A moment bootstrap for the Kondo lattice model on the sawtooth chain at n = 1/2

Spin-½ electrons move on an infinite one-dimensional lattice with sites A and B in each cell. Each site i also has a localized spin ½, labelled i′. Each cell's bonds, with the far end's cell offset in brackets, are of two types:
  α (base): A–A(1)
  β (teeth): A–B, B–A(1)
Coordination numbers are 4 for A, and 2 for B.

  H = −Σ_bonds t T_ij + Σ_sites J_K S_i·S_i′,

with T_ij = Σ_σ (c†_iσ c_jσ + h.c.), n_i = n_i↑ + n_i↓ and S_i the spin at i. Here t = 1 and J_K = 1. There are n = 1/2 electrons per site, or 1 per cell, and e is the ground-state energy per site. Which families of operators raise the lower bound on e most?

Bounds on e are rounded outwards (lower ones down, upper ones up). Gaps and percentages come from the rounded bounds.

For any operators O_a, the matrix ⟨O_a† O_b⟩ is positive semidefinite. The expectation values (moments) of a ground state averaged over the symmetries of H obey this. So the least energy of all symmetric moments that do, and that have the given density, is a lower bound, which a sum of squares certifies. Sites are named by position, so B1 is site B of cell 1. The equations of motion
  [c↑(A1), H] = −[c↑(A0) + c↑(B0) + c↑(B1) + c↑(A2)] + 0.5(S(A1′)·σ c(A1))↑,
  [c↑(B0), H] = −[c↑(A0) + c↑(A1)] + 0.5(S(B0′)·σ c(B0))↑
suggest which O to try, with σ the Pauli matrices.

Positive density matrices on single bonds, kept throughout, give e ≥ −1.78830. At that optimum the amplitudes g = ⟨c†_i↑ c_j↑⟩ around the unprimed orbital of site A have Σg² = 2 × 0.301² + 2 × 0.240² ≈ 0.296, above Pauli's limit ⟨n↑⟩(1 − ⟨n↑⟩) = 0.305 × 0.695 ≈ 0.212. Operators are taken from windows: those of radius 0 to 2, counted in bonds, around the site B0 hold 1, 3 and 7 sites. Taking as O every c_i and c†_i in the largest window gives −1.65320. That optimum has Σg² = 4 × 0.223² ≈ 0.199. The orbital is empty, spin up, spin down or doubly occupied with probabilities 0.380, 0.3055, 0.3055 and 0.009, for which Cauchy–Schwarz allows 0.3055(√0.380 + √0.009)² ≈ 0.155, so no state has these moments. Adding b_iσ = (2n_i,−σ − 1)c_iσ and S_i′ c_i gives −1.39185. With windows of radius 0, 1 and 2 this bound is −1.78830, −1.72025 and −1.39185.

Upper bounds come from trial states. Uncorrelated sites, filled at random so as to minimize just the on-site terms, have energy −0.375. A Fermi sea among frozen local spins (hardly any net spin) gives e ≤ −1.29628. Matrix-product states of bond dimension 16, 40 and 100 give e ≤ −1.31943, −1.32328 and −1.32411. A gap is the distance from a lower bound to −1.32411, relative to the energy −0.375 + 1.32411 = 0.94911 gained over the uncorrelated sites.

Each round now tries every remaining family and keeps the best. One-site operators fill the window of radius 2, and the others that of radius 1, which has 3 bonds. Here a pair i, j is a bond; a triple i, j, k is any three connected sites; ñ_i = n_i − 1. Adjoints and all spin components are included, and an index may be primed. A ground state also has ⟨[H, O]⟩ = 0, which is tried for number-conserving O of low degree whose equation needs no new moments. Each entry is the rise of the rounded lower bound, in percent of the distance 0.06774 from −1.39185 to the upper bound, and 0 stands for anything under 0.05.
family | new moments at first | round 1 | round 2 | round 3 | round 4 | round 5 | round 6
{n_i, n_i², S_i S_i′, S_i, c†_i c_j} | 123 | 0 | 0 | 0.7 | kept | kept | kept
{c_i c_i, c_i c_j} | 18 | 0 | 0 | 0 | 0 | 0 | 0
ñ_i c_j | 46 | 0 | 0.1 | 0.1 | 0.1 | 0.1 | 0.2
S_i c_j | 128 | 3.9 | kept | kept | kept | kept | kept
c†_i c_j c_j | 49 | 0 | 0.1 | 0.1 | 0 | 0.2 | kept
S_i S_j | 26 | 0 | 0.6 | kept | kept | kept | kept
ñ_i ñ_j | 2 | 0 | 0 | 0 | 0 | 0 | 0
{c†_i b_j, b†_i b_j} | 26 | 0 | 0 | 0 | 0 | 0 | 0
S_i b_j | 140 | 0.3 | 0.2 | 0.3 | 0.1 | 0.1 | 0.1
c†_i c_j c_k | 63 | 0 | 0 | 0.1 | 0 | 0.1 | 0.1
c_i c_j c_k | 3 | 0 | 0 | 0 | 0 | 0 | 0
⟨[H, O]⟩ = 0 | 0 | 0 | 0.2 | 0.3 | 0.3 | kept | kept
Once S_i S_j is in, the gain from {n_i, n_i², S_i S_i′, S_i, c†_i c_j} grows from 0% to 0.7%. Once S_i c_j is in, the gain from S_i S_j grows from 0% to 0.6%.

In the ladder each row adds to those above it. The last columns are some uncertified means at one optimum. Sums and limits use their unrounded values.
added | moments | largest matrix | seconds for this solve alone | lower bound | gap | S_i·S_i′ on A | S_i·S_i′ on B | T_ij on α | T_ij on β | Σg² | its Cauchy–Schwarz limit
bonds only | 88 | 10 | <0.1 | −1.78830 | 49% | −0.230 | −0.224 | 1.203 | 0.959 | 0.296 | 0.197
c_i | 94 | 10 | <0.1 | −1.65320 | 35% | −0.397 | −0.234 | 0.890 | 0.892 | 0.199 | 0.155
{b_i, S_i′ c_i} | 136 | 21 | <0.1 | −1.39185 | 7.1% | −0.129 | −0.088 | 0.882 | 0.842 | 0.186 | 0.220
S_i c_j | 264 | 33 | 0.2 | −1.38922 | 6.9% | −0.118 | −0.084 | 0.891 | 0.842 | 0.188 | 0.220
S_i S_j | 290 | 33 | 0.2 | −1.38879 | 6.8% | −0.118 | −0.085 | 0.892 | 0.841 | 0.188 | 0.220
{n_i, n_i², S_i S_i′, S_i, c†_i c_j} | 516 | 40 | 0.3 | −1.38830 | 6.8% | −0.117 | −0.084 | 0.894 | 0.841 | 0.188 | 0.220
⟨[H, O]⟩ = 0 | 516 | 40 | 0.3 | −1.38811 | 6.7% | −0.121 | −0.082 | 0.896 | 0.839 | 0.188 | 0.221
c†_i c_j c_j | 560 | 40 | 0.4 | −1.38798 | 6.7% | −0.123 | −0.082 | 0.895 | 0.838 | 0.188 | 0.221
ñ_i c_j | 600 | 45 | 0.5 | −1.38784 | 6.7% | −0.123 | −0.081 | 0.895 | 0.838 | 0.188 | 0.221
all the others at once | 916 | 63 | 1 | −1.38760 | 6.7% | −0.123 | −0.081 | 0.895 | 0.838 | 0.188 | 0.221

From the bound −1.38784 after round 6, leaving out c_i costs 0.12360; {b_i, S_i′ c_i} costs 0.08973; S_i c_j costs 0.00392; S_i S_j costs 0.00096; {n_i, n_i², S_i S_i′, S_i, c†_i c_j} costs 0.00037; ⟨[H, O]⟩ = 0 costs 0.00037; c†_i c_j c_j costs 0.00018; ñ_i c_j costs 0.00014.

The gap 0.06349 of the best bound splits among the terms of H by the difference of their uncertified means:
term | coefficient per site | mean in the bound | in the best trial state | part of the gap
S_i·S_i′ on A | 0.5 | −0.123 | −0.095 | 0.014
S_i·S_i′ on B | 0.5 | −0.081 | −0.092 | −0.006
T_ij on α bonds | −0.5 | 0.895 | 0.825 | 0.035
T_ij on β bonds | −1 | 0.838 | 0.818 | 0.020

Result: −1.38760 ≤ e ≤ −1.32411, a gap of 6.7%. The best mean-field energy found, −1.29628, is too high by 0.02783 to 0.09132.